An electron in a tetragonal nanocrystal with 16 facets

In nm, the crystal is cut out by 2x + z ≤ 12 and x + y + 2z ≤ 13, with their images under all sign changes and the exchange of x and y. Bound the lowest eigenvalue λ of the continuum −∇² with hard walls, and the confinement energy 38.1λ/m meV for an effective mass of m = 0.067 electron masses.

Bounds are rounded outwards (lower ones down, upper ones up). Gaps, percentages and energies in meV come from the printed bounds.

facet | copies | corners | area | distance from (0, 0, 0) | copies×area/distance
2x + z = 12 | 8 | (11/2, −11/2, 1), (6, −6, 0), (6, 6, 0), (11/2, 11/2, 1), (11/3, 0, 14/3) | 95√5/6 | 12√5/5 | 475/9
x + y + 2z = 13 | 8 | (0, 0, 13/2), (11/3, 0, 14/3), (11/2, 11/2, 1), (0, 11/3, 14/3) | 121√6/12 | 13√6/6 | 484/13

The volume is 1520/3 + 3146/9 = 7706/9, and a ball of that volume has a lower level (Faber–Krahn), so λ ≥ 0.2844. A trial state that is constant on scaled copies of the surface gives λ ≤ π²Σ(area/distance)/(3×volume) ≈ π²×90.009/(3×856.22), at most 0.3459.

The section at height z or −z has the area S = 144 − 24z + z² for 0 ≤ z ≤ 1, 142 − 20z − z² for 1 ≤ z ≤ 14/3 and 338 − 104z + 8z² for 14/3 ≤ z ≤ 13/2. By Faber–Krahn in the plane it costs at least V = (2.4048255…)²π/S, so the lowest level of −f″ + Vf is a lower bound. With each slab's least V, integrate −f″ + Vf = 0.25f downwards from f(13/2) = 0:

down to z | largest S | V ≥ | −f′/f
6.4 | 0.08000 | 227 | 16.6
6 | 2.000 | 9.08 | 3.38
5.6 | 6.480 | 2.80 | 1.95
5.2 | 13.52 | 1.34 | 1.36
4.8 | 23.12 | 0.785 | 1.03
4.4 | 34.64 | 0.524 | 0.807
4 | 46.00 | 0.394 | 0.655
3.6 | 57.04 | 0.318 | 0.541
3.2 | 67.76 | 0.268 | 0.451
2.8 | 78.16 | 0.232 | 0.376
2.4 | 88.24 | 0.205 | 0.311
2 | 98.00 | 0.185 | 0.253
1.6 | 107.4 | 0.169 | 0.200
1.2 | 116.6 | 0.155 | 0.150
0.8 | 125.4 | 0.144 | 0.101
0.4 | 134.56 | 0.135 | 0.053
0 | 144.0 | 0.126 | 0.0028

With no node and f still growing at the middle, λ ≥ 0.25. Among states even under x → −x, y → −y and z → −z, Liu's Crouzeix–Raviart bound (10424 faces) puts the first two levels above 0.287 and 0.833. Given the second, Lehmann–Goerisch turns each Ritz upper bound into a lower one, here with polynomials on 70 tetrahedra:

degree | functions | lower | upper | gap/upper | time
2 | 96 | 0.2997 | 0.3060 | 2.1% | 20 ms
3 | 319 | 0.30187 | 0.30213 | 0.086% | 50 ms
4 | 752 | 0.301955 | 0.302003 | 0.016% | 0.1 s
6 | 2528 | 0.3019750 | 0.3019816 | 0.0022% | 0.7 s

With 0.3019750 ≤ λ ≤ 0.3019816, the energy is 171.720 to 171.724 meV, of which Faber–Krahn proves 94% and the slices 83%. The lowest level that is odd under x → −x lies in [0.59558, 0.59573], by the same method, so it is 166.95 to 167.05 meV higher. The lowest level that is odd under z → −z lies in [0.64879, 0.64898], by the same method, so it is 197.21 to 197.33 meV higher.